Three-index conditions on a few orbitals: quintet VF at 2.1 Å, (10e, 9o)

The bond is stretched from 1.76 to 2.1 Å. H is the Coulomb Hamiltonian of 10 electrons in the 9 natural orbitals of a ⁵B₁ CASSCF/def2-SVP solution, with 11 inner orbitals (7 a₁, 2 b₁, 2 b₂) kept full. This finite model is defined by its integrals in double precision, and its lower bounds say nothing about the continuum.

Orbitals (C2v labels; main atomic weights; outer means beyond the valence shells):
1 (b₂), 2 (b₁): F 2pπ
3 (a₁): σ on F; F 2p 86%
4 (a₁): on V; V 4s 56%, V 3d 30%, non-valence 12%
5 (b₂): V 3dπ
6 (a₂): V 3dδ
7 (a₁): on V; V 3d 69%, V 4s 28%
8 (a₁): outer F pσ
9 (b₁): outer F pπ

The determinant Φ with occupations |222111100⟩ and unpaired spins up lies at −1042.1542 hartree. E is H's lowest quintet eigenvalue, in millihartree (mEh) from there, and −E will be called the correlation energy. On which orbitals must T1 and T2′ be imposed to mend the DQG lower bound?

Energy bounds are rounded outwards (lower ones down, upper ones up). The gaps and percentages that follow come from the printed numbers.

⟨H⟩ is linear in the one- and two-electron density matrices (the moments), so its minimum under conditions that every state obeys is a lower bound, here certified in interval arithmetic. The minimizing moments are called the optimum. With annihilators a, occupations n = a†a and their total N, ⟨B†B⟩ ≥ 0 for any linear combination B of monomials aa (D), a†a† (Q) or a†a (G). For aaa (T1) or a†aa (T2), the three-electron terms cancel in ⟨B†B + BB†⟩ ≥ 0. T2′ is ⟨B†B + CC†⟩ ≥ 0, where C is of type a†aa and B adds single annihilators to it. With S_z = S = 2, the sum rules are ⟨X(N↑ − 7)⟩ = ⟨X(N↓ − 3)⟩ = ⟨XS₊⟩ = 0 for X = 1 or a†a.

Full CI (670 ⁵B₁ functions) gives a state Ψ with the leading weights |222111100⟩ 0.981, |211111111⟩ 0.0075, |220111120⟩ 0.0053, |202111102⟩ 0.0039, |220211110⟩ 0.00043, |211211101⟩ 0.00031 and occupations 1.999, 1.983, 1.980, 1.000, 1.000, 1.000, 1.000, 0.020, 0.017. Ψ proves E ≤ −53.1526 and is numerically exact, so a lower bound's gap to that is its own slack. DQG gives E ≥ −53.975 in 2.8 s, a gap of 0.8224 mEh, or 1.5% of the correlation energy.

Restricted to k orbitals, T1 and T2′ are matrices with one row for each operator, or C(2k,3) + 2k C(2k,2) + 2k rows. The DQG optimum, with (uncertified) occupations 1.999, 1.983, 1.979, 1.001, 1.001, 1.000, 1.000, 0.021, 0.017, violates them by over 10⁻⁵ on 5 of the 36 pairs, 36 of the 84 triples and 102 of the 126 quadruples of orbitals. An eigenvalue is the least value of a condition's mean square over B with coefficients of norm 1. Each line below adds the conditions on one of the most violated sets to DQG, or on all sets of a size at once, as separate matrices.
orbitals | rows | lowest eigenvalue | E ≥ | DQG gap closed
{2,9} | 32 | −0.00006 | −53.974 | 0.1%
{1,5} | 32 | −0.00004 | −53.973 | 0.2%
{2,8,9} | 116 | −0.00029 | −53.939 | 4.4%
{2,3,9} | 116 | −0.00020 | −53.954 | 2.6%
{3,8,9} | 116 | −0.00013 | −53.972 | 0.4%
{2,3,8,9} | 288 | −0.00048 | −53.870 | 13%
{2,4,8,9} | 288 | −0.00033 | −53.930 | 5.5%
{2,7,8,9} | 288 | −0.00031 | −53.935 | 4.9%
{1,2,8,9} | 288 | −0.00030 | −53.935 | 4.9%
all pairs | 1152 | – | −53.968 | 0.9%

Now grow the best of those quadruples, 2 [F 2pπ], 3 [σ on F], 8 [outer F pσ] and 9 [outer F pπ], by adding each time the orbital that exposes the lowest eigenvalue. The DQG optimum violates T1 on the set. Take B₁ = a₈↑a₃↓a₂↓ and B₂ = a₉↓a₂↓a₂↑ (braces are anticommutators).
rounded mean of | Ψ | DQG
{B₁†, B₁} = n₂↓n₃↓n₈↑ + (1−n₂↓)(1−n₃↓)(1−n₈↑) = 1 − n₂↓ − n₃↓ − n₈↑ + n₂↓n₃↓ + n₂↓n₈↑ + n₃↓n₈↑ | 0.00299 | 0.00279
{B₂†, B₂} = n₂↑n₂↓n₉↓ + (1−n₂↑)(1−n₂↓)(1−n₉↓) | 0.00024 | −0.00006
{B₁†, B₂} = −[n₂↓ + (1−n₂↓)]a†₃↓a†₈↑a₉↓a₂↑ = −a†₃↓a†₈↑a₉↓a₂↑ | 0.00072 | 0.00072
The last column's −0.00006 for B₂ is already impossible, and the cross term makes it worse. For B = B₁ − 3B₂, ⟨B†B + BB†⟩ = 0.00279 − 9×0.00006 − 6×0.00072 = −0.00207, against 0.00083 in Ψ.
The DQG optimum violates T2′ on the set. Take B₁ = a†₉↑a₉↓a₃↓ and B₂ = a†₈↑a₉↓a₂↓.
rounded mean of | Ψ | DQG
{B₁†, B₁} = n₃↓(1−n₉↑)n₉↓ + (1−n₃↓)n₉↑(1−n₉↓) = n₉↑ − n₃↓n₉↑ + n₃↓n₉↓ − n₉↑n₉↓ | 0.00500 | 0.00536
{B₂†, B₂} = n₂↓(1−n₈↑)n₉↓ + (1−n₂↓)n₈↑(1−n₉↓) | 0.00024 | −0.00002
{B₁†, B₂} = −[n₉↓ + (1−n₉↓)]a†₃↓a†₈↑a₉↑a₂↓ = −a†₃↓a†₈↑a₉↑a₂↓ | −0.00097 | −0.00103
The last column's −0.00002 for B₂ is already impossible, and the cross term makes it worse. For B = B₁ + 4B₂, ⟨B†B + BB†⟩ = 0.00536 − 16×0.00002 − 8×0.00103 = −0.00320, against 0.00108 in Ψ. With 288 rows on {2,3,8,9} (2.5 s), E ≥ −53.870: 13% of the DQG gap is closed.

Adding orbital 1, 4, 5, 6 or 7 would expose an eigenvalue of −0.00007, −0.00024, −0.00001, about 0 or −0.00009, so 4 [on V] is next. The previous optimum violates T1 on the enlarged set. Take B₁ = a₉↑a₈↑a₃↓, B₂ = a₉↓a₈↑a₄↑ and B₃ = a₉↓a₈↑a₃↑.
rounded mean of | Ψ | optimum
{B₁†, B₁} = n₃↓n₈↑n₉↑ + (1−n₃↓)(1−n₈↑)(1−n₉↑) = 1 − n₃↓ − n₈↑ − n₉↑ + n₃↓n₈↑ + n₃↓n₉↑ + n₈↑n₉↑ | 0.002861 | 0.002967
{B₂†, B₂} = n₄↑n₈↑n₉↓ + (1−n₄↑)(1−n₈↑)(1−n₉↓) | 0.002595 | 0.002706
{B₃†, B₃} = n₃↑n₈↑n₉↓ + (1−n₃↑)(1−n₈↑)(1−n₉↓) | 0.000406 | 0.000481
{B₁†, B₂} = [n₈↑ + (1−n₈↑)]a†₃↓a†₉↑a₉↓a₄↑ = a†₃↓a†₉↑a₉↓a₄↑ | 0.000141 | 0.000172
{B₁†, B₃} = [n₈↑ + (1−n₈↑)]a†₃↓a†₉↑a₉↓a₃↑ = a†₃↓a†₉↑a₉↓a₃↑ | 0.000920 | 0.001057
{B₂†, B₃} = [n₈↑n₉↓ − (1−n₈↑)(1−n₉↓)]a†₄↑a₃↑ = −(1 − n₈↑ − n₉↓)a†₄↑a₃↑ | −0.000438 | −0.000516
For B = 2B₁ − B₂ − 5B₃, the last column gives ⟨B†B + BB†⟩ = 4×0.002967 + 0.002706 + 25×0.000481 − 4×0.000172 − 20×0.001057 − 10×0.000516 = −0.000389, against 0.000845 in Ψ.
The previous optimum violates T2′ on the enlarged set. Take B₁ = a†₉↓a₄↑a₃↑, B₂ = a†₃↓a₉↑a₃↑ and B₃ = a†₂↓a₈↑a₃↑.
rounded mean of | Ψ | optimum
{B₁†, B₁} = n₃↑n₄↑(1−n₉↓) + (1−n₃↑)(1−n₄↑)n₉↓ = n₉↓ + n₃↑n₄↑ − n₃↑n₉↓ − n₄↑n₉↓ | 0.984248 | 0.983779
{B₂†, B₂} = n₃↑(1−n₃↓)n₉↑ + (1−n₃↑)n₃↓(1−n₉↑) | 0.004993 | 0.005195
{B₃†, B₃} = (1−n₂↓)n₃↑n₈↑ + n₂↓(1−n₃↑)(1−n₈↑) | 0.000286 | 0.000274
{B₁†, B₂} = [n₃↑ + (1−n₃↑)]a†₃↓a†₄↑a₉↓a₉↑ = a†₃↓a†₄↑a₉↓a₉↑ | 0.000579 | −0.000942
{B₁†, B₃} = [n₃↑ + (1−n₃↑)]a†₂↓a†₄↑a₉↓a₈↑ = a†₂↓a†₄↑a₉↓a₈↑ | −0.008980 | −0.010356
{B₂†, B₃} = −[n₃↑ + (1−n₃↑)]a†₂↓a†₉↑a₈↑a₃↓ = −a†₂↓a†₉↑a₈↑a₃↓ | −0.000973 | −0.000955
For B = B₁ + 14B₂ + 77B₃, the last column gives ⟨B†B + BB†⟩ = 0.983779 + 196×0.005195 + 5929×0.000274 − 28×0.000942 − 154×0.010356 − 2156×0.000955 = −0.053635, against 0.194074 in Ψ. With 580 rows on {2,3,4,8,9} (7.2 s), E ≥ −53.753: 27% of the DQG gap is closed.

Adding orbital 1, 5, 6 or 7 would expose an eigenvalue of −0.00009, −0.00004, about 0 or −0.00012, so 7 [on V] is next. The previous optimum violates T1 on the enlarged set. Take B₁ = a₇↓a₃↑a₂↓, B₂ = a₇↓a₄↑a₂↓ and B₃ = a₇↓a₇↑a₂↓.
rounded mean of | Ψ | optimum
{B₁†, B₁} = n₂↓n₃↑n₇↓ + (1−n₂↓)(1−n₃↑)(1−n₇↓) = 1 − n₂↓ − n₃↑ − n₇↓ + n₂↓n₃↑ + n₂↓n₇↓ + n₃↑n₇↓ | 0.002602 | 0.002636
{B₂†, B₂} = n₂↓n₄↑n₇↓ + (1−n₂↓)(1−n₄↑)(1−n₇↓) | 0.000091 | 0.000092
{B₃†, B₃} = n₂↓n₇↑n₇↓ + (1−n₂↓)(1−n₇↑)(1−n₇↓) | 0.000007 | 0.000025
{B₁†, B₂} = [n₂↓n₇↓ − (1−n₂↓)(1−n₇↓)]a†₃↑a₄↑ = −(1 − n₂↓ − n₇↓)a†₃↑a₄↑ | 0.000469 | 0.000485
{B₁†, B₃} = [n₂↓n₇↓ − (1−n₂↓)(1−n₇↓)]a†₃↑a₇↑ = −(1 − n₂↓ − n₇↓)a†₃↑a₇↑ | −0.000095 | −0.000217
{B₂†, B₃} = [n₂↓n₇↓ − (1−n₂↓)(1−n₇↓)]a†₄↑a₇↑ = −(1 − n₂↓ − n₇↓)a†₄↑a₇↑ | −0.000014 | −0.000030
For B = B₁ − 4B₂ + 3B₃, the last column gives ⟨B†B + BB†⟩ = 0.002636 + 16×0.000092 + 9×0.000025 − 8×0.000485 − 6×0.000217 + 24×0.000030 = −0.000129, against 0.000135 in Ψ. With 1,024 rows on {2,3,4,7,8,9} (36 s), E ≥ −53.722: 31% of the DQG gap is closed.

Adding orbital 1, 5 or 6 would expose an eigenvalue of −0.00010, −0.00005 or −0.00001, so 1 [F 2pπ] is next. The previous optimum violates T2′ on the enlarged set. For B = a†₁↓a₇↓a₇↑, {B†, B} = (1−n₁↓)n₇↑n₇↓ + n₁↓(1−n₇↑)(1−n₇↓) = n₁↓ − n₁↓n₇↑ − n₁↓n₇↓ + n₇↑n₇↓ has the mean 0.000008 in Ψ, but −0.000003 in that optimum. With 1,652 rows on {1,2,3,4,7,8,9} (62 s), E ≥ −53.647: 40% of the DQG gap is closed.

Adding orbital 5 or 6 would expose an eigenvalue of −0.00027 or −0.00002, so 5 [V 3dπ] is next. With 2,496 rows on {1,2,3,4,5,7,8,9} (41 s), E ≥ −53.2581: 87% of the DQG gap is closed.

Orbital 6 [V 3dδ] comes last. With 3,588 rows on {1,2,3,4,5,6,7,8,9} (56 s), E ≥ −53.2389: 90% of the DQG gap is closed, and 0.0863 mEh (0.16% of the correlation energy) is left.

So 8 of the 9 orbitals, with 70% of the rows, bring 97% of what all 9 gain.